⁹³Tc in the f5/2–p3/2–p1/2–g9/2 shell model with a surface delta force

⁹³Tc is modelled as 15 protons outside an inert ⁷⁸Ni core, in the finite basis of the orbits 0f5/2, 1p3/2, 1p1/2 and 0g9/2 at ε = 0, 1.1, 2.5 and 4 MeV. They interact only through the surface delta force −4πA δ(Ω₁₂), with all radial integrals set to 1 and A = 0.2 MeV. Bound the ground-state energy E, the lowest of 13,379 levels.

Bounds are rounded outwards (lower ones down, upper ones up). Gaps come from the printed numbers, and each set of other percentages is rounded to sum to 100%, counting any unlisted rest.

Some diagonal elements of the interaction V, in MeV:
p3/2–p3/2, J = 0, 2: −0.40, −0.08
p3/2–p1/2, J = 1, 2: 0, −0.16
p3/2–g9/2, J = 3…6: −0.38, 0, −0.12, 0
p1/2–p1/2, J = 0: −0.20
p1/2–g9/2, J = 4, 5: 0, −0.18
g9/2–g9/2, J = 0, 2, 4, 6, 8: −1.00, −0.24, −0.13, −0.07, −0.04
Between J = 0 pairs in f5/2, p3/2, p1/2, g9/2, V ≈ [−0.60, −0.49, −0.35, −0.77; −0.49, −0.40, −0.28, −0.63; −0.35, −0.28, −0.20, −0.45; −0.77, −0.63, −0.45, −1.00].

Average over all determinants of (f5/2)⁶ (p3/2)⁴ (p1/2)² (g9/2)³. Pair counts times means of the unrounded V are 15·(−0.120) for f5/2–f5/2, 24·(−0.100) for f5/2–p3/2, 12·(−0.100) for f5/2–p1/2, 18·(−0.100) for f5/2–g9/2, 6·(−0.133) for p3/2–p3/2, 8·(−0.100) for p3/2–p1/2, 12·(−0.100) for p3/2–g9/2, 1·(−0.200) for p1/2–p1/2, 6·(−0.100) for p1/2–g9/2 and 3·(−0.111) for g9/2–g9/2. With Σε = 21.4, this centroid gives E ≤ 10.27.

H is the sum over 105 pairs of V + (ε₁ + ε₂)/14, whose lowest eigenvalues are at least −1.908 (J = 0⁺), −0.708 (J = 2⁺), −0.277 (J = 4⁺) and −0.080 (J = 3⁻). So E ≥ 105·(−1.908) ≥ −200.34. By Sasaki's bound one pair state holds at most (15 − 1)/2 = 7 pairs, so filling the multiplets gives E ≥ 7·(−1.908) + 35·(−0.708) + 63·(−0.277) ≥ −55.59.

Minimizing ⟨H⟩ over two-body density matrices that obey necessary conditions gives a lower bound. Coupled to good angular momentum, the matrix has 65 entries. D, Q and G require ⟨O†O⟩ ≥ 0 for O = aa, a†a† and a†a, and T1 and T2 require ⟨O†O + OO†⟩ ≥ 0 for a†a†a† and a†a†a, in blocks labelled by the rank and parity of O. Where a row's optimum clearly violates a block not yet imposed, one is named.
conditions | blocks, largest size | E ≥ | gap | violated eigenvalue | time
D | 13, 6 | −200.29 | 20146% | G(1⁺): −12 | 20 ms
DQ | 26, 6 | −24.25 | 3219% | G(1⁺): −2.4 | 40 ms
DG | 29, 9 | 8.05 | 113% | Q(0⁺): −0.16 | 70 ms
DQG | 42, 9 | 8.52 | 68% | T2(3/2⁺): −0.038 | 60 ms
+T1 | 63, 16 | 8.52 | 68% | T2(3/2⁺): −0.027 | 0.2 s
+T2 | 88, 50 | 8.58 | 63% | – | 0.9 s
From above, Hartree–Fock (0.3 s) gives 10.04 and diagonalization in the better parity sector (6,679 states, 0.7 s) gives 9.23. So 8.58 ≤ E ≤ 9.23 MeV, with the lower bound from the +T2 row, whose own certificate isn't printed. Gaps to that upper bound are shares of 1.04 MeV, the trial state's gain below the centroid.

In the trial state, the DQG certificate's squares make up its gap of 0.71 MeV (G 94%, Q 6%, D under 1%). Of its 16 G blocks, these matter most. Listed, from unrounded values, are the lowest eigenvalue at the DQ optimum, the MeV lost if the block is dropped, its squares' value in the trial state, and the main transitions in its leading square.
block | eigenvalue | loss | value | transitions
(1⁺) | −2.36 | 0.20 | 0.19 | 42% p3/2→f5/2, 22% f5/2→p3/2, 20% f5/2→f5/2
(3⁺) | −2.36 | 0.070 | 0.20 | 41% p1/2→f5/2, 28% f5/2→f5/2, 15% p3/2→f5/2
(3⁻) | −1.50 | 0.029 | 0.01 | 61% g9/2→p3/2, 37% g9/2→f5/2
(2⁻) | −1.31 | 0.027 | 0.01 | 98% g9/2→f5/2
(4⁻) | −1.83 | 0.017 | 0.02 | 50% g9/2→p1/2, 24% g9/2→p3/2, 22% g9/2→f5/2
(5⁻) | −1.83 | 0.015 | 0.01 | 53% g9/2→f5/2, 33% g9/2→p1/2, 11% g9/2→p3/2
(2⁺) | −1.18 | 0.0098 | 0.004 | 36% p3/2→f5/2, 22% p1/2→p3/2, 21% f5/2→p3/2

The orbits' occupations (uncertified), and the number of pairs in the fullest J = 0 state, with I the total spin:
optimum | f5/2 | p3/2 | p1/2 | g9/2 | pairs | ⟨I²⟩
DQ | 5.08 | 3.21 | 1.43 | 5.27 | 21.23 | −641.8
DQG | 5.94 | 3.93 | 1.90 | 3.23 | 1.65 | 0.0
+T1 | 5.94 | 3.93 | 1.90 | 3.23 | 1.65 | 0.0
+T2 | 5.94 | 3.94 | 1.90 | 3.22 | 1.65 | 0.1
Hartree–Fock | 6.00 | 4.00 | 2.00 | 3.00 | 1.00 | 23.7
diagonalization | 5.96 | 3.95 | 1.93 | 3.16 | 1.23 | 24.8
The +T2 optimum is still no state, as an odd number of nucleons has ⟨I²⟩ ≥ 3/4.

The lowest level of each of these spins, with the same H, has these two lower bounds and upper bound:
I | DQG | +T2 | E ≤
1/2 | 8.52 | 8.58 | 10.17
3/2 | 8.54 | 8.61 | 10.08
5/2 | 8.58 | 8.67 | 10.01
7/2 | 8.64 | 8.76 | 9.90
9/2 | 8.71 | 8.87 | 9.23
11/2 | 8.80 | 9.01 | 10.07
13/2 | 8.91 | 9.17 | 10.05
These figures can't order I = 1/2, 3/2, 5/2, 7/2, 11/2 or 13/2 against I = 9/2.